The transverse-field Ising model on a strip of 10 edge-sharing triangles, at Γ = 2

With Pauli matrices on 12 sites, H = C − Γ Σ Xᵢ and C = Σ J ZᵢZⱼ over 21 bonds:
J = 2 on 5–6, 5–7, 7–9, 10–12
J = 1 on 2–3, 7–8, 8–9, 9–11, 11–12
J = −1 on 1–2, 1–3, 2–4, 3–4, 3–5, 4–5, 4–6, 6–7, 6–8, 8–10, 9–10, 10–11
Bound the lowest energy E₀.

Bounds are rounded outwards (lower ones down, upper ones up), and the values g(b) are rounded down before they are summed. Errors come from the printed bounds.

C is least, −17, in 2 configurations, such as {6,7,8,10,11} down, which frustrates 2–3, 4–6, 7–8, 9–10. So −17 − 12×2 = −41 ≤ E₀ ≤ −24, the energy with every X = 1. Give each site half of its bonds' energy, of size at most ½Σ|J|. Xᵢ anticommutes with that, so E₀ ≥ −√(2² + 1²) − 3×√(2² + 1.5²) − 3×√(2² + 2²) − 3×√(2² + 2.5²) − 2×√(2² + 3²) ≥ −35.038. That ignores frustration. Sharing out only 0.85C, and bounding the rest by C's minimum, E₀ ≥ −0.15×17 − √(2² + 0.85²) − 3×√(2² + 1.275²) − 3×√(2² + 1.7²) − 3×√(2² + 2.125²) − 2×√(2² + 2.55²) ≥ −34.950.

No off-diagonal element is positive, so E₀ ≥ min Hψ/ψ over configurations, for any ψ > 0 (Barta). Take ψ = r^(C/2) with r = 0.8093. If flipping site i raises C by 2bᵢ, then Hψ/ψ = Σ g(bᵢ) with g(b) = −b/2 − 2×0.8093ᵇ, which is at least −3.562 at b = 6, −3.195 at 5, −2.858 at 4, −2.561 at 3, −2.31 at 2, −2.119 at 1, −2 at 0, −1.972 at −1, −2.054 at −2, −2.274 at −3, −2.663 at −4, −3.261 at −5, −4.119 at −6. The worst configuration at each value of C:
C | configurations | down spins of the worst | Hψ/ψ
−17 | 2 | {6,7,8,10,11} | g(6) + g(4) + 5g(3) + 4g(2) + g(1) ≥ −30.584
−15 | 14 | {2,6,7,8,10,11} | g(6) + 2g(4) + 5g(3) + g(2) + 2g(0) + g(−1) ≥ −30.365
−13 | 42 | {1,3,4,5,8,9,10,11} | 2g(6) + g(5) + g(4) + g(3) + 3g(1) + 3g(0) + g(−1) ≥ −30.067
−11 | 96 | {6,7,8,11} | g(6) + g(5) + g(4) + g(3) + 3g(2) + 2g(1) + g(0) + g(−1) + g(−3) ≥ −29.59
−9 | 184 | {1,4,6,7,8,10,11} | g(5) + 2g(4) + 4g(3) + g(2) + 3g(−2) + g(−3) ≥ −29.901
−7 | 296 | {2,3,6,7,8,10,11} | 2g(4) + 5g(3) + g(2) + 2g(−2) + g(−3) + g(−4) ≥ −29.876
−5 | 398 | {1,4,5,8,9,10,11} | g(6) + g(5) + g(4) + g(3) + 3g(1) + g(0) + 2g(−2) + g(−3) + g(−4) ≥ −29.578
−3 | 464 | {1…5,7…11} | g(5) + g(3) + 4g(2) + 2g(1) + g(−1) + g(−2) + g(−3) + g(−6) ≥ −29.653
−1 | 544 | {6,7,8,9,11} | g(6) + g(3) + 3g(2) + g(1) + g(0) + 2g(−1) + g(−2) + 2g(−5) ≥ −29.692
1 | 588 | {2,6,7,8,9,11} | g(6) + g(4) + g(3) + 3g(0) + 3g(−1) + g(−2) + 2g(−5) ≥ −29.473
3 | 486 | {2,5…11} | g(5) + g(3) + g(2) + g(1) + 2g(0) + 2g(−1) + g(−2) + g(−3) + g(−4) + g(−6) ≥ −29.239
5 | 352 | {6,10} | 4g(2) + 2g(1) + 2g(−1) + g(−3) + g(−4) + g(−5) + g(−6) ≥ −29.739
7 | 272 | {1…5,7,8,9,11} | 4g(2) + g(1) + 3g(−1) + g(−4) + 2g(−5) + g(−6) ≥ −30.579
9 | 184 | {1,3,4,5,7,8,9,11} | g(4) + g(2) + 2g(0) + 4g(−1) + g(−4) + 2g(−5) + g(−6) ≥ −30.36
11 | 98 | {2,3,4,5,7,8,9,11} | 2g(2) + g(0) + 4g(−1) + g(−2) + g(−4) + 2g(−5) + g(−6) ≥ −29.866
13 | 48 | {1,5,7,8,9,11} | g(2) + g(1) + 3g(−1) + 3g(−2) + g(−4) + 2g(−5) + g(−6) ≥ −29.811
15 | 22 | {2,3,5,7,8,9,11} | g(1) + g(0) + 2g(−1) + 3g(−2) + g(−3) + g(−4) + 2g(−5) + g(−6) ≥ −29.803
17 | 6 | {1,4,5,7,8,9,11} | g(0) + 3g(−1) + 2g(−2) + g(−3) + 2g(−4) + 2g(−5) + g(−6) ≥ −30.265
So Barta's bound is E₀ ≥ −30.584.

The eigenvector certifies −28.06761 ≤ E₀ ≤ −28.06760. It has mean X ≈ 0.83, and weight ≈ 0.026 on the 2 minima of C. Optimized Barta and Rayleigh bounds, with sizes counted after symmetry, and errors from that upper end relative to the 4.0676 that it gains below −24:
  log ψ ∝ C (1 parameter): −30.578 (62%) and −27.893 (4.3%)
  a weight per bond (21 parameters, 0.3 s): −29.271 (30%) and −27.967 (2.5%)
  + ZᵢZⱼ at distance 2 (38 parameters, 2 s): −28.584 (13%) and −28.0577 (0.24%)
  + all ZᵢZⱼ (66 parameters, 2 s): −28.404 (8.3%) and −28.0622 (0.13%)
  + any function of each bᵢ (88 parameters, 7 s): −28.225 (3.9%) and −28.0657 (0.047%)
Minimizing ⟨H⟩ subject only to ⟨O†O⟩ ≥ 0 needs no enumeration. It gives −28.460 (9.6%; 210 moments) with O spanned by 1 and single Paulis and −28.460 (9.6%; 565 moments, 0.1 s) with bond ZZ too.

The two simple lower bounds at other fields, each retuned, with wC shared out among the sites and the rest bounded by C's minimum:
Γ | w | anticommutation ≥ | r | Barta ≥ | E₀ ≤
0.25 | 0.1 | −19.25 | 0.545 | −17.67 | −17.15
1 | 0.45 | −25.98 | 0.715 | −21.99 | −19.74
3 | 1 | −44.25 | 0.8587 | −40.76 | −38.71
10 | 1 | −122.79 | 0.9519 | −121.60 | −120.81